Carrying a lower bound's operators from one molecule to another: two C–H σ bonds and one lone pair of thioketene with its C1–H5 bond stretched to 1.85 Å

Thioketene (C₂H₂S, SMILES C=C=S, with its heavy atoms numbered from the left), with its C1–H5 bond stretched from 1.08 to 1.85 Å. Bond lengths in Å: C1–H4 1.08. We keep 6 electrons in 5 localized RHF/6-31G* orbitals, and freeze the other 24. Filled in the mean field: 1 = σ(C1–H4), 2 = σ(C1–H5), 3 = p(S). Empty: 4 = σ*(C1–H5), 5 = σ*(C1–H4).

Let a_p and b_p remove an up and a down electron from orbital p, and E_pq = a_p†a_q + b_p†b_q. Then H = Σ h_pq E_pq + ½ Σ (pq|rs) (E_pq E_rs − δ_qr E_ps) is defined by these rounded integrals, with h_pq = h_qp and (pq|rs) = (qp|rs) = (rs|pq). Any others are set to zero. That can drop small repulsion integrals, apart from their mean field, which we add to h. With that and the rounding, this H is only a model of the active space. Energies are in millihartree.
h11 = −2460, h22 = −1962, h33 = −1517, h44 = −1695, h55 = −1514, h12 = −60, h14 = −23, h15 = −176, h24 = −281, h25 = −22, h45 = −40
(11|11) = 694, (11|22) = 348, (11|33) = 174, (11|44) = 361, (11|55) = 644, (22|22) = 473, (22|33) = 166, (22|44) = 484, (22|55) = 339, (33|33) = 444, (33|44) = 164, (33|55) = 170, (44|44) = 531, (44|55) = 353, (55|55) = 652
(12|12) = 18, (13|13) = 2, (14|14) = 20, (15|15) = 152, (24|24) = 159, (25|25) = 16, (45|45) = 17
(11|12) = −4, (11|14) = −8, (11|15) = 17, (11|24) = 118, (11|25) = 29, (11|45) = 5, (22|12) = 26, (22|14) = 23, (22|15) = 67, (22|24) = 11, (22|25) = −7, (33|12) = −6, (33|14) = −4, (33|15) = 16, (33|24) = 26, (33|25) = −5, (33|45) = −9, (44|12) = 25, (44|14) = 21, (44|15) = 78, (44|24) = −10, (44|25) = −7, (55|12) = −8, (55|14) = −9, (55|15) = −17, (55|24) = 116, (55|25) = 26
(12|14) = 19, (12|15) = 18, (12|24) = 6, (12|25) = 8, (12|45) = 11, (14|15) = 12, (14|24) = 5, (14|25) = 9, (14|45) = 13, (15|24) = 41, (15|25) = −13, (15|45) = −10, (24|25) = 3, (24|45) = −8, (25|45) = 15

E₀ is the lowest energy of this finite-basis H for 6 electrons with total spin 0. ⟨H⟩ is linear in the moments γ_pq = ⟨E_pq⟩ and Γ(pq|rs) = ⟨E_pq E_rs⟩ − δ_qr γ_ps, the spin-free one- and two-electron reduced density matrices (RDMs). As H is real, we can take the state to be real, with γ_pq = γ_qp and Γ(pq|rs) = Γ(rs|pq) = Γ(qp|sr). Minimizing ⟨H⟩ over all values of the moments that meet a chosen set of necessary conditions is a semidefinite program, and gives a lower bound (the variational 2-RDM method, or bootstrap).

Our operators are the excitations E_pq, the triplet excitations M_pq = √6 b_p†a_q, the singlet pairs S_pq = b_q a_p + b_p a_q, the triplet pairs T_pq = √6 a_q a_p, the hole pairs S† and T†, and c_p = √2 a_p and c†. The square roots only clear fractions. Averaging a state over all directions of its spin leaves γ and Γ unchanged, so we always do so, for trial states too. Then γ and Γ determine the averages of our operators' products. Normal ordering gives
⟨E_pq†E_rs⟩ = δ_pr γ_qs + Γ(qp|rs)
⟨M_pq†M_rs⟩ = 3δ_pr γ_qs − Γ(qp|rs) − 2Γ(qs|rp)
⟨S_pq†S_rs⟩ = Γ(pr|qs) + Γ(ps|qr)
⟨T_pq†T_rs⟩ = Γ(pr|qs) − Γ(ps|qr)
For holes, add 2δ_pq w_rs + 2δ_rs w_pq − δ_ps w_rq − δ_rq w_ps to each Γ(pq|rs), where w = δ − γ.

The N-representability conditions that we impose are:
- Sum rules, two for the number of electrons and one for the total spin: Σ γ_pp = 6, Σ_r Γ(pq|rr) = 5γ_pq and Σ_r Γ(pr|rq) = −γ_pq.
- Box bounds: 0 ≤ γ_pp ≤ 2, 0 ≤ Γ(pp|qq) ≤ 4, and any other γ is within ±1 and Γ within ±2.
- ⟨A†A⟩ ≥ 0 for each single operator A above.
- The square O†O has ⟨O†O⟩ ≥ 0 for every real combination O of the operators in a chosen basis, so that their moment matrix ⟨A†B⟩ is positive semidefinite. It has a block for each type of operator, and the constant 1 counts as type E. Complete blocks give the P (S, T), Q (S†, T†) and G (E, M) conditions.

This H is small enough to diagonalize, so we do that first. To make a trial state, we take the main kets of the exact lowest state, and optimize and round their amplitudes. This trial state, which we don't normalize, gives an upper bound. In its kets, pq creates the singlet pair a_p†b_q† + a_q†b_p†, and pp creates a_p†b_p†.
ψ = 200|11 22 33⟩ − 47|11 33 44⟩ − 17|22 33 55⟩ − 4|15 24 33⟩ + 4|33 44 55⟩ − 3|11 33 45⟩ − 2|11 24 33⟩ − 2|12 33 55⟩ − 2|14 25 33⟩ − 2|22 33 44⟩ − 2|22 33 45⟩ − |11 33 55⟩
Its energy is U ≈ −7608.755, and its correlation energy, counted from its first ket, is 54. The orbitals hold 1.98, 1.89, 2.00, 0.11 and 0.02 electrons. By the gap we mean U minus the lower bound, and by a gain or loss a rise or fall of the lower bound. We also solve with complete blocks beforehand, and use that bound and E₀ to judge our progress and decide when to stop.

We start from 25 operators, and add 8 by a quick search that, after each solve, takes the candidate with the highest estimated gain per operator. That gives this basis:
Complete blocks: M
Block E: E11, E15, E22, E24, E42, E44, E51, E55
The bound is then −7620.25.

At each step we look for single operators or small groups that would rule out the current minimizer, and shortlist them, mainly by cheap estimates that use ψ. We try each candidate by solving again, and keep the one that raises the bound most per operator. Those that we show or work through are picked afterwards: the winner, and a sample that favours large gains and violations. Choices are made before rounding, and ties or very near ties are broken arbitrarily. Gains, losses and computed bounds follow from the rounded gaps, so a very small gain or loss shows as zero. Moments, matrix entries, weights and other diagnostics are each rounded from unrounded values, so they can disagree in the last digits, or show as zero when small. Numbers are computed in floating point unless they are called proved. Proved bounds are rounded outwards, and the windows between them come from the printed numbers, as do percentages. By the minimizer we mean the optimal moments, taken near their analytic centre if they aren't unique.

The dual solution is a certificate: it writes ⟨H⟩ as the bound plus nonnegative terms, such as weighted squares. A term's slack is its value in ψ, so the slacks add up to the gap and show where the bound, or ψ, falls short. In a tight certificate, an operator's square can therefore have a large weight only if the operator nearly annihilates ψ. A certificate's split into squares isn't unique, so squares that we quote in different places can come from different splits. If a square averages to −v at the minimizer, forcing it up to zero should raise the bound by about kv²/2, where k is its stiffness. A new operator often gains more than that, since it allows other squares too. One extra solve gives the stiffness of every square: 1/k = gᵀ(∇²Φ)⁻¹g, where g is the gradient of that average with respect to the independent moments, and Φ = −μ Σ log det is the interior-point solver's barrier, summed over the blocks and scalar inequalities, at the central path's point with μ = gap/200. These estimates can be a poor guide, so we leave them out at steps where box bounds account for much of the gap, and out of a step's table, or its set of worked examples, if that has an estimate far above the gap.

Step 1. The gap is 11.49. We try 22 candidates, and show 9.
(a) The minimizer has Γ(12|54) = −0.028 (0.000 in ψ; coefficient 22 in ⟨H⟩, counting every term with this moment) and γ44 = 0.121 (0.107 in ψ). For A = T15† and B = T24†,
⟨A†A⟩ = 6 − 3γ11 − 3γ55 + Γ(11|55) − Γ(15|51) = 0.00
⟨A†B⟩ = Γ(12|54) − Γ(14|52) = −0.043, ⟨B†B⟩ = 6 − 3γ22 − 3γ44 + Γ(22|44) − Γ(24|42) = 0.00
So O = A + B has ⟨O†O⟩ = −0.086, against 0.0037 in ψ.
Adding T15† and T24† would give the enlarged matrix the lowest eigenvalue −0.040, whose eigenvector's square has stiffness 800, which suggests a gain of 0.64. They gain 0.94.
(b) The minimizer has Γ(14|14) = −0.19 (−0.02 in ψ; coefficient 20 in ⟨H⟩), Γ(12|12) = −0.011 (0.006 in ψ; coefficient 18 in ⟨H⟩), γ11 = 1.969, γ22 = 1.882, γ44 = 0.12, Γ(11|11) = 1.967, Γ(22|22) = 1.880, Γ(24|24) = −0.46 and Γ(44|44) = 0.12. For O = S11† + S22† + 0.3 S44†,
⟨O†O⟩ = [4 − 4γ11 + 2Γ(11|11)] + [4 − 4γ22 + 2Γ(22|22)] + 0.09[4 − 4γ44 + 2Γ(44|44)] + 4Γ(12|12) + 1.2Γ(14|14) + 1.2Γ(24|24) = 0.06 + 0.23 + 0.34 − 0.04 − 0.23 − 0.55 = −0.19, against 0.048 in ψ.
Adding S11†, S22† and S44† would give eigenvalue −0.10 and stiffness 240, so we expect 1.2. They gain 1.33.
(c) The minimizer has Γ(12|55) = 0.022 (0.002 in ψ; coefficient −16 in ⟨H⟩) and γ22 = 1.882 (1.893 in ψ). For A = E12, B = E55 and C = E44,
⟨A†A⟩ = γ22 + Γ(12|21) = 0.0073
⟨A†B⟩ = Γ(12|55) = 0.0223, ⟨B†B⟩ = γ55 + Γ(55|55) = 0.057
⟨A†C⟩ = Γ(12|44) = −0.013, ⟨B†C⟩ = Γ(44|55) = 0.052, ⟨C†C⟩ = γ44 + Γ(44|44) = 0.24
So O = A − 0.5B + 0.2C has ⟨O†O⟩ = −0.0068, against 0.029 in ψ.
Adding E12 would give eigenvalue −0.025 and stiffness 2900, so we expect 0.91. It gains 1.51.
Gains from other candidates: E12, E21 and E45 → 3.42; E33 → 0.11; E52 → 0.96; T14, T15 and T25 → 1.32; T15, T24 and T25 → 1.47; T14†, T15† and T24† → 2.12.
We keep E12, which moves an electron from σ(C1–H5) to σ(C1–H4). Since E12 puts an electron into the nearly full σ(C1–H4), it nearly annihilates ψ, and its square averages to only 0.016 there. The new certificate has E12 in the square of E24 − 0.94 E55 + 0.78 E22 + 0.78 E44 + 0.65 E12 + …, with weight 43, and its cross terms with E12 supply 44 of the coefficient 50 of Γ(12|44) in ⟨H⟩.

In tables, O combines the new operators, and perhaps some already in the basis, so that its square has a negative average at the minimizer.

Steps 2 to 9, showing only what we keep:
step | gap | add | O | ⟨O†O⟩ | in ψ | gain
2 | 9.98 | E45 | E12 + E45 | −0.035 | 0.032 | 1.09
3 | 8.89 | E54 | E12 + 0.7 E45 + 0.3 E54 − 0.1 E44 | −0.010 | 0.024 | 1.30
4 | 7.59 | E25 | E15 − 0.7 E25 + 0.1 E51 | −0.0073 | 0.0018 | 0.86
5 | 6.73 | E52 | E15 − 0.9 E25 + 0.1 E51 − 0.1 E54 − 0.08 E52 | −0.0031 | 0.010 | 0.56
6 | 6.17 | S11†, S22†, S44†, S55† | S11† + S22† + 0.3 S44† + 0.2 S55† | −0.26 | 0.065 | 1.69
7 | 4.48 | E21 | E45 − 0.7 E44 + 0.6 E11 − 0.6 E22 + 0.5 E55 + 0.4 E21 | −0.010 | 0.017 | 0.68
8 | 3.80 | S24† | S24† + 0.6 S11† | −0.031 | 0.013 | 0.38
9 | 3.42 | S45† | S11† + 0.1 S55† + 0.04 S44† + 0.04 S45† | −0.0028 | 0.0051 | 0.30

With 12 operators added, the gap is 3.12. We stop here, and accept this gap against the 1.208 that complete blocks would leave. We try removing each operator in turn, and drop M23, M33, M43 and M53, which add little. The gap is then 3.12.

The sum-of-squares certificate for the conditions that we chose, rounded to rational numbers and verified in exact arithmetic, proves E₀ ≥ −7611.88. These are some of its main squares:
weight | operator | slack
399 | E15 − 0.12 E25 + 0.11 E24 − 0.1 E12 + … | 0.40
159 | E24 + 0.37 E55 − 0.3 E44 + 0.29 E11 + … | 0.20
79 | E55 − 0.88 E44 + 0.86 E11 − 0.86 E22 + … | 0.33
66 | S22† + 0.24 S44† + 0.03 S55† + 0.03 S45† + … | 0.17
Since E15 puts an electron into the nearly full σ(C1–H4), it nearly annihilates ψ, and its square averages to only 0.016 there.
The sum E11 + E55 counts the electrons in σ(C1–H4) and σ*(C1–H4) together, and that number fluctuates much less than its parts: its variance is 0.0013 in ψ, against 0.031 for E55 alone.
The sum E22 + E44 counts the electrons in σ(C1–H5) and σ*(C1–H5) together, and that number fluctuates much less than its parts: its variance is 0.0013 in ψ, against 0.20 for E44 alone.

With the trial state, we have proved −7611.88 ≤ E₀ ≤ −7608.75, a window of 3.13, or 5.8% of ψ's correlation energy. Our earlier diagonalization gave E₀ ≈ −7608.94, so the lower bound is off by 2.94 and the upper by 0.19.

The next molecule: Formyl fluoride (CHFO, SMILES O=CF), with its C–H bond stretched from 1.10 to 1.45 Å. Bond lengths in Å: C–F 1.34. We keep 6 electrons in 5 localized RHF/def2-SVP orbitals, and freeze the other 18. Filled in the mean field: 1 = σ(C–F), 2 = σ(C–H), 3 = p(O). Empty: 4 = σ*(C–H), 5 = σ*(C–F). We choose molecules whose active orbitals, when localized, have the same pattern of σ and π bonds, if any. We number each one's orbitals to match the last as well as we can, by their integrals and mean-field density, and carry each operator over by those numbers. H now has these integrals:
h11 = −3515, h22 = −2606, h33 = −2497, h44 = −2047, h55 = −2265, h12 = −172, h13 = 96, h14 = 35, h15 = −61, h23 = −105, h24 = −349, h25 = −32, h34 = 2, h35 = 84, h45 = −45
(11|11) = 945, (11|22) = 371, (11|33) = 308, (11|44) = 377, (11|55) = 707, (22|22) = 614, (22|33) = 298, (22|44) = 569, (22|55) = 409, (33|33) = 727, (33|44) = 312, (33|55) = 392, (44|44) = 574, (44|55) = 412, (55|55) = 650
(12|12) = 10, (13|13) = 5, (14|14) = 18, (15|15) = 171, (23|23) = 7, (24|24) = 158, (25|25) = 22, (34|34) = 24, (35|35) = 47, (45|45) = 30
(11|12) = 29, (11|13) = 14, (11|14) = −58, (11|15) = −140, (11|23) = 6, (11|24) = 97, (11|25) = 44, (11|34) = 6, (11|35) = −73, (11|45) = 62, (22|12) = 3, (22|13) = −8, (22|14) = 32, (22|15) = 60, (22|23) = −6, (22|24) = 34, (22|25) = −13, (22|34) = 41, (22|35) = −33, (33|13) = −5, (33|14) = −11, (33|15) = 48, (33|23) = 27, (33|24) = 61, (33|25) = −16, (33|34) = −75, (33|35) = 97, (33|45) = −54, (44|13) = −7, (44|14) = 30, (44|15) = 53, (44|23) = −7, (44|24) = 4, (44|25) = −10, (44|34) = 40, (44|35) = −27, (44|45) = −2, (55|12) = 22, (55|13) = −4, (55|14) = −31, (55|15) = −19, (55|23) = 17, (55|24) = 120, (55|25) = 19, (55|34) = 3, (55|35) = −51, (55|45) = 18
(12|14) = 4, (12|15) = 11, (12|24) = 22, (12|25) = 11, (12|34) = −3, (12|35) = −2, (12|45) = 9, (13|14) = −3, (13|15) = −25, (13|23) = −2, (13|24) = −8, (13|25) = 2, (13|34) = −3, (13|35) = 4, (13|45) = 6, (14|15) = 36, (14|23) = −4, (14|24) = −9, (14|25) = 3, (14|34) = 5, (14|35) = 4, (14|45) = 2, (15|23) = 6, (15|24) = 31, (15|25) = −6, (15|34) = 6, (15|35) = 5, (15|45) = −29, (23|24) = 23, (23|25) = −5, (23|34) = −3, (23|45) = −8, (24|25) = 3, (24|34) = −10, (24|35) = −15, (24|45) = −6, (25|34) = −4, (25|45) = 21, (34|35) = −28, (34|45) = 3, (35|45) = −11

As before, we first diagonalize H, solve with complete blocks, and make a trial state:
ψ = 500|11 22 33⟩ − 73|11 33 44⟩ − 34|22 33 55⟩ − 12|11 22 55⟩ − 11|11 23 44⟩ − 9|12 33 44⟩ − 8|11 22 44⟩ + 8|11 22 45⟩ − 8|22 33 45⟩ + 5|11 24 35⟩ − 5|15 24 33⟩ + 5|33 44 55⟩ − 4|11 33 55⟩ − 4|22 33 44⟩ − 3|11 24 33⟩ − 3|11 33 45⟩ − 3|12 33 55⟩ + 3|13 22 44⟩ + 3|13 22 55⟩ + 3|15 22 33⟩ + 2|11 25 34⟩ + 2|11 44 55⟩ + 2|13 22 45⟩ + |14 33 55⟩ + |24 33 55⟩ + |25 33 44⟩
Its energy is U ≈ −11127.208, and its correlation energy, counted from its first ket, is 41. The orbitals hold 1.99, 1.96, 2.00, 0.05 and 0.01 electrons, each rounded separately.

With the same 41 operators, the bound is −11423.1 and the gap is 295.9. This is what removing some of them would lose, for the last H and for this one:
operator | loss before | loss now
E25 | 0.64 | 0.8
E52 | 0.21 | 0.2
E55 | 8.08 | 5
M42 | 5.89 | 55
M52 | 0.17 | 46
S11† | 1.80 | 12
S45† | 0.30 | 7

Step 1. The gap is 295.9. We try 30 candidates, and show 8.
Slack in each block or other part of the certificate, leaving out any that rounds to zero: box bounds 275, single operators 1, E 4, M 14, S† 2.
Terms with most slack, taking at most one from each block: 56(2 − Γ(34|35)) has 110; 47(2 + Γ(35|35)) has 92.
The off-diagonal moments that lower the minimizer's energy most, relative to ψ, are Γ(34|35) = 2 (0.03 in ψ; coefficient −56 in ⟨H⟩), Γ(35|35) = −2 (−0.05 in ψ; coefficient 47 in ⟨H⟩), Γ(34|34) = −2 (−0.03 in ψ; coefficient 24 in ⟨H⟩) and Γ(23|23) = −2 (0.00 in ψ; coefficient 7 in ⟨H⟩).
add | O | ⟨O†O⟩ | in ψ | gain
E35 | E35 − 0.9 E21 | −0.29 | 0.038 | 5.8
E35, E53 | E35 + 0.6 E53 | −1.7 | 0.66 | 89.4
M23 | M23 − M32 | −12 | 0.2 | 29.5
M43 | M32 + M35 + M43 | −18 | 5.7 | 162.8
M53 | M35 − 0.6 M53 | −5.0 | 2.0 | 192.6
S33, S45, S55 | S33 − S45 + S55 | −12 | 3.7 | 185.2
S33, S55 | S55 + 0.6 S33 | −3.3 | 1.3 | 78.7
S33† | S24† − S33† | −8.0 | 0.01 | 271.4
We keep S33†, which puts a singlet pair into p(O). The new certificate has S33† in the square of S33† + 0.13 S11† − 0.1 S45† + 0.08 S55† + …, with weight 145, and its cross terms with S33† supply all of the coefficient −56 of Γ(34|35) in ⟨H⟩.

Step 2. The gap is 24.50. We try 30 candidates, and show 11.
Slack by part: single operators 0.8, E 3.2, M 15.2, S† 5.3.
Terms with most slack: the square of M34 − 0.86 M22 − 0.81 M55 − 0.8 M11 + … with weight 68 has 6; the square of S33† + 0.39 S11† + 0.31 S22† + 0.12 S55† + … with weight 128 has 3.2.
(a) The minimizer has Γ(12|35) = 0.32 (0.00 in ψ; coefficient −4 in ⟨H⟩), γ11 = 1.97, γ55 = 0.04, Γ(12|21) = −1.90 and Γ(35|53) = −0.01. For O = E35 − 0.9 E21,
⟨O†O⟩ = [γ55 + Γ(35|53)] + 0.81[γ11 + Γ(12|21)] − 1.8Γ(12|35) = 0.03 + 0.06 − 0.58 = −0.49, against 0.038 in ψ.
Adding E35 would give eigenvalue −0.35 and stiffness 59, so we expect 3.6. It gains 7.77.
(b) The minimizer has Γ(33|33) = 1.95 (1.99 in ψ) and γ35 = 0.019 (0.000 in ψ; coefficient 168 in ⟨H⟩). For A = S33†, B = S35†, C = S45† and D = S55†,
⟨A†A⟩ = 4 − 4γ33 + 2Γ(33|33) = 0.046
⟨A†B⟩ = −2γ35 + 2Γ(33|35) = −0.030, ⟨B†B⟩ = 2 − γ33 − γ55 + Γ(33|55) + Γ(35|53) = 0.012
⟨A†C⟩ = 2Γ(34|35) = 0.20, ⟨B†C⟩ = −γ34 + Γ(34|55) + Γ(35|54) = 0.04, ⟨C†C⟩ = 2 − γ44 − γ55 + Γ(44|55) + Γ(45|54) = 1.90
⟨A†D⟩ = 2Γ(35|35) = −0.27, ⟨B†D⟩ = −2γ35 + 2Γ(35|55) = −0.03, ⟨C†D⟩ = −2γ45 + 2Γ(45|55) = −0.01, ⟨D†D⟩ = 4 − 4γ55 + 2Γ(55|55) = 3.91
So O = A + 0.9B − 0.1C + 0.1D has ⟨O†O⟩ = −0.047, against 0.035 in ψ.
Adding S35† would give eigenvalue −0.034 and stiffness 1100, so we expect 0.64. It gains 1.78.
(c) The minimizer has γ33 = 1.96, Γ(11|55) = 0.03, Γ(15|32) = −0.17, Γ(15|51) = −0.01, Γ(22|33) = 3.83 and Γ(23|32) = −1.90. For O = M15 + M23,
⟨O†O⟩ = [3γ55 − 2Γ(11|55) − Γ(15|51)] + [3γ33 − 2Γ(22|33) − Γ(23|32)] − 2[2Γ(12|35) + Γ(15|32)] = 0.07 + 0.12 − 0.94 = −0.75, against 0.16 in ψ.
Adding M23 would give eigenvalue −0.43 and stiffness 3.0, so we expect 0.28. It gains 4.26.
Gains from other candidates: E53 → 6.75; M43 → 1.85; S12† → 1.36; S13† and S25† → 3.06; S23† → 2.33; S25† → 0.91; S34† → 1.60; T13† and T25† → 1.47.
We keep E35, which moves an electron from σ*(C–F) to p(O). The new certificate has E35 in the square of E15 − 0.59 E35 + 0.29 E24 + 0.14 E42 + …, with weight 116, and its cross terms with E35 supply −19 of the coefficient −30 of Γ(24|35) in ⟨H⟩.

Step 3. The gap is 16.73. We try 29 candidates.
Off the diagonal, the energy is lowered most by Γ(11|35) = 0.07 (0.00 in ψ; coefficient −146 in ⟨H⟩), Γ(22|34) = −0.11 (0.00 in ψ; coefficient 82 in ⟨H⟩), Γ(15|15) = −0.17 (−0.13 in ψ; coefficient 171 in ⟨H⟩) and γ24 = −0.001 (−0.010 in ψ; coefficient −698 in ⟨H⟩).
As a check, we then solve for each operator not yet in block E, with these gains: the constant → 2.68; E13 → 1.00; E14 → 1.38; E23 → 0.26; E31 → 0.43; E32 → 1.01; E33 → 2.68; E34 → 2.37; E41 → 0.76; E43 → 1.69; E53 → 1.05.
And for each not yet in block M: M23 → 2.88; M33 → 0.00; M43 → 1.19; M53 → 1.06.
And for each not yet in block S†: S12† → 1.11; S13† → 0.63; S14† → 1.24; S15† → 1.60; S23† → 2.50; S25† → 0.97; S34† → 3.16; S35† → 2.97.
The best of these is also the best of our candidates. We keep S34†, which puts a singlet pair into p(O) and σ*(C–H). The new certificate has S34† in the square of S33† − 0.59 S34† − 0.35 S22† + 0.04 S55† + …, with weight 144, and its cross terms with S34† supply −15 of the coefficient −22 of Γ(35|45) in ⟨H⟩.

Step 4. The gap is 13.57. We try 28 candidates, and show 8.
Slack by part: single operators 0.5, E 3.5, M 6.5, S† 3.1.
Terms with most slack: the square of S33† − 0.44 S34† + 0.29 S22† − 0.08 S45† + … with weight 155 has 2.1; the square of M34 + 0.93 M31 − 0.72 M55 − 0.61 M45 + … with weight 21 has 1.7.
add | lowest eigenvector of the enlarged matrix | eigenvalue −v | eigenvector's square in ψ | k | kv²/2 | gain
1 | 0.4 E45 − 0.3 E35 + 0.3 E12 − 0.7 + … | −0.0053 | 0.0076 | 28000 | 0.39 | 0.86
E33 | 0.5 E33 − 0.5 E45 − 0.3 E54 − 0.3 E12 + … | −0.024 | 0.014 | 1300 | 0.37 | 0.86
E34 | 0.8 E34 − 0.5 E21 + 0.2 E12 + 0.1 E24 + … | −0.089 | 0.027 | 32 | 0.13 | 1.53
E43 | 0.6 E24 − 0.5 E15 − 0.4 E25 − 0.1 E43 + … | −0.038 | 0.031 | 580 | 0.42 | 1.65
E53 | 0.7 E24 − 0.5 E35 − 0.4 E15 − 0.1 E53 + … | −0.017 | 0.014 | 6700 | 1.0 | 1.26
M23 | 0.6 M14 + 0.6 M23 − 0.3 M22 + 0.2 M13 + … | −0.12 | 0.034 | 3.0 | 0.02 | 1.82
M53 | 0.5 M34 − 0.5 M15 − 0.5 M35 + 0.08 M53 + … | −0.036 | 0.042 | 8.3 | 0.01 | 0.88
S23† | 0.8 S23† + 0.4 S24† + 0.3 S11† − 0.2 S33† + … | −0.027 | 0.011 | 2300 | 0.84 | 1.40
We keep M23, which moves an electron from p(O) to σ(C–H) and flips its spin.

Steps 5 to 10, showing only what we keep:
step | gap | add | O | ⟨O†O⟩ | in ψ | gain
5 | 11.75 | E53 | E24 − 0.7 E35 + 0.2 E42 − 0.1 E53 | −0.020 | 0.015 | 1.35
6 | 10.40 | S35† | S35† − 0.6 S34† + 0.5 S33† | −0.022 | 0.0030 | 1.18
7 | 9.22 | S23† | S11† + 0.9 S23† + 0.1 S55† | −0.022 | 0.0054 | 1.15
8 | 8.07 | E43 | E15 + 0.1 E43 + 0.1 E51 | −0.014 | 0.022 | 0.80
9 | 7.27 | E14 | E14 − 0.7 E24 − 0.14 E42 + 0.05 E43 + 0.05 E53 | −0.011 | 0.0065 | 0.90
10 | 6.37 | E41 | E24 − 0.6 E35 − 0.4 E15 + 0.15 E42 − 0.06 E53 − 0.05 E41 | −0.0029 | 0.0038 | 0.72

With 10 operators added, the gap is 5.65. We stop here to keep the program small. We try removing each operator in turn, and drop M54, which adds little. The gap is then 5.70.

The sum-of-squares certificate for the conditions that we chose, rounded to rational numbers and verified in exact arithmetic, proves E₀ ≥ −11132.92. These are some of its main squares:
weight | operator | slack
327 | S11† − 0.08 S35† + 0.07 S55† + 0.05 S24† + … | 0.1
238 | E24 + 0.22 E55 − 0.2 E44 + 0.16 E11 + … | 0.3
119 | S22† + 0.15 S44† + 0.15 S34† − 0.15 S23† + … | 0.3
71 | E55 + 0.91 E11 − 0.91 E44 − 0.91 E22 + … | 0.6
To see why S11† and S55† go together, note that S11†|22 33 55⟩ = S55†|11 22 33⟩. These kets have amplitudes −34 and 500 in ψ, so they cancel in S11† + 0.068 S55†. Its square averages to 0.0023 in ψ, against 0.021 for S11† alone.

With the trial state, we have proved −11132.92 ≤ E₀ ≤ −11127.20, a window of 5.72, or 14% of ψ's correlation energy. Our earlier diagonalization gave E₀ ≈ −11127.36, so the lower bound is off by 5.56 and the upper by 0.16.

Here is a summary, with the gap that each H has if we give it the final basis, or complete blocks:
molecule | gap at first | added | dropped | kept | gap then | with the final basis | with complete blocks
1 | 11.49 | 12 | 4 | 41 | 3.12 | 2.810 | 1.208
2 | 295.9 | 10 | 1 | 50 | 5.70 | 5.70 | 1.013